Enclosing the natural occupation numbers of NO⁺

NO⁺ has a bond of 1.06 Å, with z pointing from N to O. Ĥ is the Coulomb Hamiltonian of 10 electrons (4 more are frozen) in 8 orbitals: 3σ² 4σ² 1π⁴ 5σ² of Hartree–Fock (RHF) in cc-pVTZ, and the 3 virtual combinations closest to the STO-3G space. Its rounded integrals define a finite-basis problem, not the continuum one. Energies are in mEh, with totals counted from E(RHF) = −128.966 Eh. The Fock levels are 3σ −2157 (58% on O), 4σ −1349 (74% on O), 1π −1152 (63% on O), 5σ −1140 (77% on N), 2π −232 (63% on N) and 6σ 595 (56% on N). Percentages are uncertified weights of orbitals on atoms and, below, of vectors in excitations i → a of the RHF determinant (only the largest are listed).

ψ is the lowest of 328 ¹A₁ states (in C₂v), and n₁ ≥ … ≥ n₈ are the eigenvalues of its spin-summed one-electron density matrix. Given sharp floors L under its energy and β under the next level, bound them from the energies E and occupations of trial states φ: the normalized Møller–Plesset wavefunctions through a given order. Bounds are rounded outwards. Widths are taken from the printed bounds; other table entries, intermediate steps and diagnostics use unrounded values.

As an exception, sums of occupations come from their rounded bounds. The margin (±) from Weyl's inequality is rounded up.

The second ¹A₁ level (93% 1π → 2π), rounded down, is β = 305. A verified Cholesky factorization of Ĥ − β plus a rank-one term proves that only ψ lies below it (this step needs the whole matrix, and is not timed below). A converged Temple bound gives L ≈ −155.200. By Eckart, the angle between φ and ψ has sin²θ ≤ (E − L)/(β − L). Half of any orbital's occupation is a probability, sin²α, and no measurement separates two states by more than their angle, so α moves by at most θ. By min–max this holds for each n_k.

Order 2 lies 4.2481 above L, so θ ≤ arcsin √(4.2481/460.200) ≈ 0.09623. Its n₆ = 0.0574 has α = 0.1703, so ψ's lies between 2 sin²(0.1703 − θ) and 2 sin²(0.1703 + θ), in [0.010, 0.139]. Its n₅ = 1.9502 has α = 1.4124, so ψ's lies between 2 sin²(1.4124 − θ) and 2 sin²(1.4124 + θ), in [1.873, 1.993]. Weyl's inequality with the trace distance gives only n₆ = 0.0574 ± 0.193, which does not even prove it positive. The last column divides by the uncertified true n₆ = 0.0685.
φ | dimension | ms to find φ | E − L | θ ≤ | true θ (uncertified) | n₅ of φ | of ψ | n₆ of φ | of ψ | width/n₆
RHF | 1 | <0.1 | 155 | 0.620 | 0.28 | 2 | [1.325, 2] | 0 | [0, 0.675] | 9.9
order 1 | 44 | 1 | 19.6 | 0.208 | 0.096 | 1.9530 | [1.749, 2] | 0.0517 | [0, 0.261] | 3.8
order 2 | 251 | 2 | 4.25 | 0.0963 | 0.045 | 1.9502 | [1.873, 1.993] | 0.0574 | [0.010, 0.139] | 1.9
order 3 | 328 | 2 | 1.10 | 0.0490 | 0.023 | 1.9437 | [1.906, 1.972] | 0.0654 | [0.035, 0.105] | 1.0
order 4 | 328 | 2 | 0.275 | 0.0245 | 0.011 | 1.9439 | [1.926, 1.959] | 0.0659 | [0.049, 0.085] | 0.53
order 6 | 328 | 3 | 0.0131 | 0.00533 | 0.0025 | 1.9421 | [1.9385, 1.9457] | 0.0680 | [0.0641, 0.0720] | 0.12
order 8 | 328 | 3 | 0.000340 | 0.000860 | 0.00051 | 1.9417 | [1.9411, 1.9424] | 0.0684 | [0.0677, 0.0691] | 0.020

With order 8's θ ≤ 0.000860:
occupation | φ's natural orbital | in φ | α | in ψ
n₁ | 57% 3σ | 1.99651 | 1.52901 | [1.99636, 1.99666]
n₂ | 63% 4σ | 1.98472 | 1.48327 | [1.98441, 1.98502]
n₃ | 85% 5σ | 1.97751 | 1.46455 | [1.97714, 1.97788]
n₄, n₅ | 100% 1π | 1.94174 | 1.39929 | [1.9411, 1.9424]
n₆, n₇ | 100% 2π | 0.06842 | 0.18602 | [0.0677, 0.0691]
n₈ | 100% 6σ | 0.02095 | 0.10252 | [0.02059, 0.02130]

The weak occupations, from n₆ on, add up to [0.1559, 0.1595], while 10 less the others gives [0.1556, 0.1599]. Between 0.02 and 1.98, a common rule for choosing active orbitals, lie n₃ to n₈, and provably no others. Lowering L by 0.1 would widen n₆ to [0.058, 0.080], by 1 to [0.038, 0.107] and by 10 to [0.003, 0.213].